Ground-state energy of a 4:1:2 mixture of parallel dipoles with Z = 1, 4 and 12 in 2 dimensions

Classical parallel dipoles of the species P, Q and R, with moments Z = 1, 4 and 12, fill a plane in the proportions 4:1:2. The pair energy is Z_i Z_j/r³. The dipoles are normal to the plane, and there is one per unit area on average. Bound E₀, the infimum of the energy per formula unit P₄QR₂ over all periodic arrangements, with any cell.

Bounds are rounded outwards (lower ones down, upper ones up). Gaps and other differences come from the printed bounds.

Write 1/r³ = (2/√π) ∫ √τ exp(−τr²) dτ. Each Gaussian is nonnegative and so is its transform, so it contributes at least the larger of 0 and ½[(1024/7)π/τ − 308], from the mean density and ΣZ² = 308. They cross at τ = (256/539)π. Integrating gives Onsager's smearing bound, E₀ ≥ (4π/3) × 308 × (256/539)^(3/2) ≥ 422.2.

A crystal with the energy ε per particle at density 1 has ερ^(3/2) at density ρ. Coexisting crystals at equal pressure then have the mean energy ⟨ε^(2/5)⟩^(5/2), so the table gives ε^(2/5). It has the pure crystals and the best compounds tried (overall or for this composition), whose free parameters are tuned within a range.
formula | structure type | if unmixed | change | value, at most
P | triangular | – | – | 1.81637
Q | triangular | – | – | 5.50618
R | triangular | – | – | 13.26012
PR | checkerboard | 7.53825 | −0.10 | 7.43669
P₂Q | double rows (b/a = 2.58) | 3.04631 | −0.027 | 3.01910
P₂R | double rows (b/a = 2.23) | 5.63095 | −0.12 | 5.51464
P₂R | centred honeycomb | 5.63095 | −0.11 | 5.51930
P₃R | centred kagome | 4.67731 | −0.064 | 4.61340
P₄R | squares in squares | 4.10512 | −0.11 | 3.99684
Q₄R | squares in squares | 7.05697 | −0.032 | 7.02475
P₆R | triangles in triangles | 3.45119 | −0.092 | 3.35937
The lowest combination with the right composition is (3/2) P₂R + (1/4) P₄R + (1/4) Q₄R, with E ≤ 499.60. Here P₂R is c2mm with a = 1.639 and b/a = 2.233, P at (0, 0.294), R at (0, 0). Here P₄R is p4mm with a = 1.904, R at (0, 0), P at (0.249, 1/2). Here Q₄R is p4mm with a = 2.524, R at (0, 0), Q at (0.209, 1/2).

More generally, replace each pair energy by a smooth h_ij(r) that is no larger. If the matrix of Fourier transforms ĥ_ij(k) is positive semidefinite, the sum of h over all pairs and self-pairs is a sum of squares over k, so keeping k = 0 alone gives E₀ ≥ [Σ n_i n_j ĥ_ij(0)/7 − Σ n_i h_ii(0)]/2, where n = 4, 1, 2. A semidefinite program takes h_ij as a Gaussian-smoothed pair energy plus a polynomial in r² times a Gaussian, and interval arithmetic verifies it. Its dual is the relaxed optimum, a set of neighbour shells (uncertified, and counted only above 0.02 neighbours) that no crystal need have. The table has the nearest shell of the pairs with R. Gaps are relative to the size of the upper bound.
method | R around P | R around Q | R around R | lower bound | gap | seconds (per Gaussian width)
Gaussians | – | – | – | 422.2 | 15% | –
degree 3 | 3.18 at 1.16 | 7.75 at 1.50 | – | 492.68 | 1.4% | 0.4
degree 7 | 2.84 at 1.12 | 3.73 at 1.37 | 1.85 at 1.71 | 496.85 | 0.55% | 0.8
degree 15 | 2.83 at 1.11 | 3.69 at 1.36 | 1.6 at 1.69 | 497.09 | 0.50% | 1.8
degree 25 | 2.84 at 1.11 | 3.68 at 1.36 | 1.59 at 1.69 | 497.09 | 0.50% | 4.4
So 497.09 ≤ E₀ ≤ 499.60. For comparison, P₂R has 2 P around P at 0.88, 1 R around P at 1.08 and 2 R around R at 1.64; P₄R has 2 P around P at 0.68, 2 R around P at 1.06 and 4 R around R at 1.90; Q₄R has 2 Q around Q at 1.04, 2 R around Q at 1.37 and 4 R around R at 2.52.

Do the species mix? For one species with Z = 1 at density 1, the same method proves an energy ε of at least 4.4463725 per particle. By scaling, a fully separated state, whatever its crystals, has E ≥ 7[Σ n (Z²ε)^(2/5)/7]^(5/2) ≥ 522.52, and the pure crystals above give E ≤ 522.53. The combination above is lower, so mixing saves between 22.92 and 25.44 per formula unit.